Local energies for the quantum Blume–Capel model on a tetrahedron

The bonds ⟨ij⟩ are 1–2, 1–3, 1–4, 2–3, 2–4, 3–4. For spins 1, H = Σ J SᵢᶻSⱼᶻ + Σ D (Sᵢᶻ)² − Σ h Sᵢˣ. Enclose the lowest eigenvalue E₀ for
  (a) J = 1; D = 1; h = 2
  (b) J = 1; D = 3; h = 4
  (c) J = −1; D = 3; h = 2

Bounds are rounded outwards (lower ones down, upper ones up). Percentages come from the rounded numbers as printed.

(a) To avoid roots, write each coefficient as ψ times √2 for every site with Sᶻ = 0. No off-diagonal element is positive, so by Perron–Frobenius some ground state is nonnegative and has every symmetry. Up to the site permutations (1 2 3 4) and (1 2), and flipping all spins, the amplitudes (with their weights) are ψ₁ on ↑↑↑↑ (2), ψ₂ on ↑↑↑0 (16), ψ₃ on ↑↑↑↓ (8), ψ₄ on ↑↑00 (48), ψ₅ on ↑↑0↓ (48), ψ₆ on ↑↑↓↓ (6), ψ₇ on ↑000 (64), ψ₈ on ↑00↓ (48), ψ₉ on 0000 (16). The weight w counts the configurations that share an amplitude, times 2 for each site with Sᶻ = 0. H is symmetric for the squared norm Σ wψ², and ⟨H⟩ = Σ wψ(Hψ)/Σ wψ². On the amplitudes, H acts as
  (Hψ)₁ = 10ψ₁ − 8ψ₂
  (Hψ)₂ = −ψ₁ + 6ψ₂ − ψ₃ − 6ψ₄
  (Hψ)₃ = −2ψ₂ + 4ψ₃ − 6ψ₅
  (Hψ)₄ = −2ψ₂ + 3ψ₄ − 2ψ₅ − 4ψ₇
  (Hψ)₅ = −ψ₃ − 2ψ₄ + 2ψ₅ − ψ₆ − 4ψ₈
  (Hψ)₆ = −8ψ₅ + 2ψ₆
  (Hψ)₇ = −3ψ₄ + ψ₇ − 3ψ₈ − 2ψ₉
  (Hψ)₈ = −4ψ₅ − 4ψ₇ + ψ₈
  (Hψ)₉ = −8ψ₇
The row sums are 2, −2, −4, −5, −6, −6, −7, −7, −8, so E₀ ≥ −8 (Gershgorin).

For any positive ψ, the lowest level is a weighted average of the entry-by-entry ratios Hψ/ψ, as the overlap of ψ with that nonnegative ground state shows. So the least ratio is a lower bound (Barta), while ⟨H⟩ is an upper bound. ψ = (2, 3, 3, 4, 4, 4, 5, 5, 6) gives Hψ = (−4, −11, −18, −22, −27, −24, −34, −31, −40), with ratios of about −2, −3.67, −6, −5.5, −6.75, −6, −6.8, −6.2, −6.67. The least gives E₀ ≥ −34/5 = −6.8, and ⟨H⟩ = (−16 − 528 − 432 − 4224 − 5184 − 576 − 10880 − 7440 − 3840)/(8 + 144 + 72 + 768 + 768 + 96 + 1600 + 1200 + 576) = −690/109 ≤ −6.3302.

ψ = (3, 6, 8, 9, 11, 11, 13, 13, 16) gives Hψ = (−18, −29, −46, −59, −67, −66, −85, −83, −104), with ratios of about −6, −4.83, −5.75, −6.56, −6.09, −6, −6.54, −6.38, −6.5. The least gives E₀ ≥ −59/9 ≥ −6.5556, and ⟨H⟩ = (−108 − 2784 − 2944 − 25488 − 35376 − 4356 − 70720 − 51792 − 26624)/(18 + 576 + 512 + 3888 + 5808 + 726 + 10816 + 8112 + 4096) = −3932/617 ≤ −6.3727.

Hence −6.5556 ≤ E₀ ≤ −6.3727, a gap of 2.9% of the trial energy's depth below the best unsymmetrized configuration (at 0). Numerically (uncertified) E₀ ≈ −6.3844, so the lower bound has 94% of the slack.

(b) Now
  (Hψ)₁ = 18ψ₁ − 16ψ₂
  (Hψ)₂ = −2ψ₁ + 12ψ₂ − 2ψ₃ − 12ψ₄
  (Hψ)₃ = −4ψ₂ + 12ψ₃ − 12ψ₅
  (Hψ)₄ = −4ψ₂ + 7ψ₄ − 4ψ₅ − 8ψ₇
  (Hψ)₅ = −2ψ₃ − 4ψ₄ + 8ψ₅ − 2ψ₆ − 8ψ₈
  (Hψ)₆ = −16ψ₅ + 10ψ₆
  (Hψ)₇ = −6ψ₄ + 3ψ₇ − 6ψ₈ − 4ψ₉
  (Hψ)₈ = −8ψ₅ − 8ψ₇ + 5ψ₈
  (Hψ)₉ = −16ψ₇
The row sums are 2, −4, −4, −9, −8, −6, −13, −11, −16, so E₀ ≥ −16.

ψ = (2, 2, 2, 3, 3, 3, 4, 4, 5) gives Hψ = (4, −20, −20, −31, −30, −18, −50, −36, −64), with ratios of about 2, −10, −10, −10.33, −10, −6, −12.5, −9, −12.8. The least gives E₀ ≥ −64/5 = −12.8, and ⟨H⟩ = (16 − 640 − 320 − 4464 − 4320 − 324 − 12800 − 6912 − 5120)/(8 + 64 + 32 + 432 + 432 + 54 + 1024 + 768 + 400) ≤ −10.8537.

ψ = (3, 4, 4, 6, 5, 4, 9, 7, 13) gives Hψ = (−10, −38, −28, −66, −56, −40, −103, −77, −144), with ratios of about −3.33, −9.5, −7, −11, −11.2, −10, −11.44, −11, −11.08. The least gives E₀ ≥ −103/9 ≥ −11.4445, and ⟨H⟩ = (−60 − 2432 − 896 − 19008 − 13440 − 960 − 59328 − 25872 − 29952)/(18 + 256 + 128 + 1728 + 1200 + 96 + 5184 + 2352 + 2704) ≤ −11.1186.

Hence −11.4445 ≤ E₀ ≤ −11.1186, a gap of 2.9% of the trial energy's depth below the best unsymmetrized configuration (at 0). Numerically E₀ ≈ −11.1380, so the lower bound has 94% of the slack.

(c) Now
  (Hψ)₁ = 6ψ₁ − 8ψ₂
  (Hψ)₂ = −ψ₁ + 6ψ₂ − ψ₃ − 6ψ₄
  (Hψ)₃ = −2ψ₂ + 12ψ₃ − 6ψ₅
  (Hψ)₄ = −2ψ₂ + 5ψ₄ − 2ψ₅ − 4ψ₇
  (Hψ)₅ = −ψ₃ − 2ψ₄ + 10ψ₅ − ψ₆ − 4ψ₈
  (Hψ)₆ = −8ψ₅ + 14ψ₆
  (Hψ)₇ = −3ψ₄ + 3ψ₇ − 3ψ₈ − 2ψ₉
  (Hψ)₈ = −4ψ₅ − 4ψ₇ + 7ψ₈
  (Hψ)₉ = −8ψ₇
The row sums are −2, −2, 4, −3, 2, 6, −5, −1, −8, so E₀ ≥ −8.

ψ = (2, 2, 1, 2, 1, 1, 3, 2, 5) gives Hψ = (−4, −3, 2, −8, −4, 6, −13, −2, −24), with ratios of about −2, −1.5, 2, −4, −4, 6, −4.33, −1, −4.8. The least gives E₀ ≥ −24/5 = −4.8, and ⟨H⟩ = (−16 − 96 + 16 − 768 − 192 + 36 − 2496 − 192 − 1920)/(8 + 64 + 8 + 192 + 48 + 6 + 576 + 192 + 400) = −938/249 ≤ −3.7670.

ψ = (4, 4, 2, 5, 3, 2, 8, 4, 15) gives Hψ = (−8, −12, −2, −21, 0, 4, −33, −16, −64), with ratios of about −2, −3, −1, −4.2, 0, 2, −4.125, −4, −4.27. The least gives E₀ ≥ −64/15 ≥ −4.2667, and ⟨H⟩ = (−64 − 768 − 32 − 5040 + 48 − 16896 − 3072 − 15360)/(32 + 256 + 32 + 1200 + 432 + 24 + 4096 + 768 + 3600) = −572/145 ≤ −3.9448.

Hence −4.2667 ≤ E₀ ≤ −3.9448, a gap of 8.2% of the trial energy's depth below the best unsymmetrized configuration (at 0). Numerically E₀ ≈ −4.0353, so the lower bound has 72% of the slack.